15 + 4 unequal charges on the sphere S² with the inverse-cube repulsion 1/r³

19 classical particles lie on the unit sphere in ℝ³: 15 of kind A with charge q = 1 and 4 of kind B with charge q = 2. A pair at chord distance r has the energy qq′ times 1/r³. Enclose the lowest total energy E₀.

Bounds are rounded outwards (lower ones down, upper ones up). Unless stated otherwise, gaps come from the printed bounds.

With t = x·y = 1 − r²/2, two unit charges have f(t) = 1/(2 − 2t)^(3/2). The zonal polynomials of S² are P₁ = t, P₂ = (3t² − 1)/2, P₃ = (5t³ − 3t)/2, P₄ = (35t⁴ − 30t² + 3)/8, … By the addition theorem, Σ_ij z_i z_j P_k(t_ij) ≥ 0 for any weights z.

First take z = q. Then any h = Σ c_k P_k ≤ f with c₁, c₂, … ≥ 0 gives E₀ ≥ [529c₀ − 31h(1)]/2, as Σq = 23 and Σq² = 31. That is the Delsarte–Yudin problem for M = 529/31 ≈ 17.065 equal particles. If their low multipoles vanished, a particle's partners would have Σ t^j = M⟨t^j⟩ − 1, with the uniform average ⟨t^j⟩, that is −1, 4.6882, −1, 2.4129, −1, 1.4378, … The best h of degree m touches f at the nodes t of their Gauss or Radau rule, with weights w, and proves 15.5 Σ w f. The table uses the unrounded t and w.
m | t (w) | f(t) | lower bound
1 | −0.062 (16.06) | 0.3229 | 80.4
2 | −1 (3.96), 0.245 (12.1) | 0.1250, 0.5387 | 108.7
3 | −0.613 (7.82), 0.460 (8.25) | 0.1725, 0.8916 | 134.8
4 | −1 (1.69), −0.365 (7.88), 0.548 (6.5) | 0.1250, 0.2217, 1.164 | 147.5
5 | −0.814 (3.93), −0.153 (6.71), 0.595 (5.43) | 0.1447, 0.2854, 1.374 | 154.05
6 | −1 (0.55), −0.738 (3.95), −0.112 (6.29), 0.601 (5.27) | 0.1250, 0.1543, 0.3015, 1.405 | 154.74

A single h touches f at the same t for all pairs, whatever their charges. Instead give pairs of the kinds a and b their own h_ab = c_ab + Σ G_k[a, b] P_k ≤ f. If the matrices G_k are positive semidefinite, each multipole term T_k = ½ Σ_ij q_i q_j G_k[a_i, a_j] P_k(t_ij) is nonnegative, and E is a constant plus Σ_pairs qq′(f − h_ab) + Σ T_k. A certificate of degree 4, checked in interval arithmetic, is
h_AA = 0.8719 + 1.669 P₁ + 1.519 P₂ + 1.017 P₃ + 0.42 P₄
h_AB = 0.8147 + 1.432 P₁ + 1.202 P₂ + 0.709 P₃ + 0.249 P₄
h_BB = 0.7499 + 1.229 P₁ + 0.952 P₂ + 0.496 P₃ + 0.148 P₄
The G_k pass an exact positivity test, with determinants 0.00058, 0.0013, 0.0018, 0.00016. The constant is qq′c_ab for each pair, less ½q² Σ_k G_k[a, a] for each particle:
E₀ ≥ 105 × 0.8719 + 120 × 0.8147 + 24 × 0.7499 − 7.5 × 4.625 − 8 × 2.825 = 150.0236.

Semidefinite programs give the best certificates. The middle columns are the dual optimum's nearest shell with at least 0.05 partners, as t (partners), and are uncertified.
degree | A around A | A around B | B around B | lower bound | seconds
1 | −0.032 (14) | −0.076 (15) | −0.122 (3) | 80.5 | 0.08
2 | 0.286 (10.11) | 0.225 (12.24) | 0.16 (1.72) | 109.1 | 0.1
4 | 0.605 (5.52) | 0.52 (6.18) | 0.418 (1.32) | 150.1 | 0.2
5 | 0.665 (4.27) | 0.566 (5.55) | 0.441 (0.98) | 158.45 | 0.2
7 | 0.676 (3.63) | 0.59 (6.06) | −0.216 (2.46) | 160.69 | 0.3
12 | 0.68 (3.55) | 0.588 (6.06) | −0.249 (2.6) | 160.88 | 0.6
20 | 0.68 (3.55) | 0.589 (6.05) | −0.25 (2.6) | 160.88 | 1.1

The best of 800 numerical descents (point group Cs) has its nearest pairs in these ranges (up to four in a row).
pairs | t (partners) | energy of all such pairs
A around A | 0.73 to 0.62 (3.47), 0.51 to 0.5 (0.4), 0.35 (0.27), 0.23 (0.13) | 78.815
A around B | 0.63 to 0.55 (5), 0.2 (0.25), 0.001 to −0.17 (4.25), −0.38 (0.5) | 72.455
B around B | 0.46 (1), −0.2 (1), −0.28 (0.5), −0.87 (0.5) | 10.793
So 160.88 ≤ E₀ ≤ 162.07. Relative to the upper bound, the gap is 4.5% with a single h of degree 6, and with matrices 50% at degree 1, 33% at 2, 7.4% at 4, 2.2% at 5, 0.85% at 7, 0.73% at 12 and 0.73% at 20.

From unrounded values, the last gap comes from f − h on AA pairs (47%), T₉ (7%), T₆ (7%), f − h on AB pairs (7%) and other terms, each no larger (32% in all). In the degree-20 certificate, the top eigenvectors of G₁, G₂, …, times the charges, weight a B 1.63, 1.49, 1.31, 1.09, 0.81, 0.36, −0.97 times as much as an A, against the charge ratio 2.